Borromean windows of AABB and its parts, in exponential wells

Particles move in the three-dimensional continuum at zero total momentum, with H = Σkᵢpᵢ² + gΣxᵢⱼ v(rᵢⱼ), p = −i∇ and v(r) = −exp(−r). Here k = ħ²/2m is 1 for A and 1/4 for B, and x is 0 for AA, 1 for AB and 0.2 for BB. Like particles are bosons. For AAB, ABB and AABB, numbered as written, bound the critical g above which H has negative spectrum. Which can be bound while none of their parts is?

Bounds are rounded outwards (lower ones down, upper ones up), which can only narrow a proved window. The table's ratios come from the printed bounds, and are also rounded outwards.

Counting nodes at zero energy shows that p² + gv first binds at g₀ ∈ [1.4457, 1.4458]. So a pair binds at g₀(kᵢ + kⱼ)/x, which is in [1.807, 1.808] for AB and [3.614, 3.615] for BB.
If the kinetic energy T is at least Σaᵢⱼpᵢⱼ², with each pᵢⱼ conjugate to rᵢⱼ, then H ≥ 0 for g ≤ g₀ min(a/x). The naive shares (kᵢ + kⱼ)/(number of bodies − 1) drop each pair's overall motion, and Hall and Post's (kᵢ + kⱼ)(mᵢ + mⱼ)/Σm do not. Better still, take a simplex with squared edges Dᵢⱼ, put (Dⱼₗ − Dᵢₗ)/2Dᵢⱼ of each spectator's pₗ into pᵢⱼ, match T whenever pᵢ = −pⱼ and the rest vanish, and tune D until a is nearly proportional to x. Shares and their equations are exact rationals, used unrounded, and decimals of a/x are rounded down. In the other direction, a trial state has negative energy above g = ⟨T⟩/⟨−Σxv⟩.

AAB. For AB, the naive a/x = 5/8 gives 0.903, and Hall and Post's 25/24 gives 1.505. Edges D₁₂ = 61 and D₁₃ = 34 give p₁₂ = (p₁ − p₂)/2 and p₁₃ = (p₁ − p₃)/2 − (27/68)p₂. Matching needs
a₁₂ + (3721/2312) a₁₃ = 2
(1/4) a₁₂ + (4673/4624) a₁₃ = 5/4
so T = (29/1875) p₁₂² + (2312/1875) (p₁₃² + p₂₃²). Now a/x ≥ 1.233, and nothing binds up to 1.782. A Gaussian with ⟨r²⟩ ≈ (27.1, 15.1) has ⟨T⟩ ≤ 0.3696 and ⟨Σxv⟩ ≤ −0.1366, so its energy is negative from g = 2.706.

ABB. For AB and BB, the naive a/x = (5/8, 5/4) gives 0.903, and Hall and Post's (25/36, 20/9) gives 1.003. Edges D₁₂ = 25 and D₂₃ = 21 give p₁₂ = (p₁ − p₂)/2 − (2/25)p₃ and p₂₃ = (p₂ − p₃)/2. Matching needs
1.3364 a₁₂ + (1/4) a₂₃ = 1.25
0.3528 a₁₂ + a₂₃ = 0.5
so T ≈ 0.9013 (p₁₂² + p₁₃²) + 0.1820 p₂₃². Now a/x ≥ (0.9012, 0.9101), and nothing binds up to 1.302. A Gaussian with ⟨r²⟩ ≈ (15.3, 13.0) has ⟨T⟩ ≤ 0.2961 and ⟨Σxv⟩ ≤ −0.1500, so its energy is negative from g = 1.974.

AABB. For AB and BB, the naive a/x = (5/12, 5/6) gives 0.602, and Hall and Post's (5/8, 2) gives 0.903. Edges D₁₂ = 109, D₁₃ = 69 and D₃₄ = 45 give p₁₂ = (p₁ − p₂)/2, p₁₃ = (p₁ − p₃)/2 − (20/69)p₂ − (4/23)p₄ and p₃₄ = (p₃ − p₄)/2. Matching needs
a₁₂ + 2.4955 a₁₃ ≈ 2
(1/4) a₁₂ + 1.5118 a₁₃ + (1/4) a₃₄ ≈ 1.25
0.4253 a₁₃ + a₃₄ ≈ 0.5
so T ≈ 0.004401 p₁₂² + 0.7997 (p₁₃² + p₁₄² + p₂₃² + p₂₄²) + 0.1599 p₃₄². Now a/x ≥ (0.7996, 0.7993), and nothing binds up to 1.155. A Gaussian with ⟨r²⟩ ≈ (24.4, 15.5, 10.3) has ⟨T⟩ ≤ 0.4996 and ⟨Σxv⟩ ≤ −0.2852, so its energy is negative from g = 1.752.

Sums of correlated Gaussians (their number and time in brackets) give upper bounds. A cluster also has negative spectrum once any part of it does, which gives the better upper bound 1.808 for AAB (from AB). The last column is the critical g relative to the g at which one of the cluster's pairs first binds, so it is at most 1.
cluster | critical g ≥ | ≤, small basis | ≤, large basis | ratio
AAB | 1.782 | 1.812 (8, 0.1 s) | 1.809 (32, 1 s) | [0.985, 1.000]
ABB | 1.302 | 1.563 (8, 0.2 s) | 1.554 (32, 1.5 s) | [0.720, 0.860]
AABB | 1.155 | 1.424 (10, 0.3 s) | 1.418 (48, 11 s) | [0.638, 0.785]
For AAB no window below the pair's 1.807 is proved. ABB is bound with no bound part for 1.554 < g ≤ 1.807. AABB has negative spectrum before any pair does, but ABB is only excluded up to 1.302, so which of them binds first is undecided.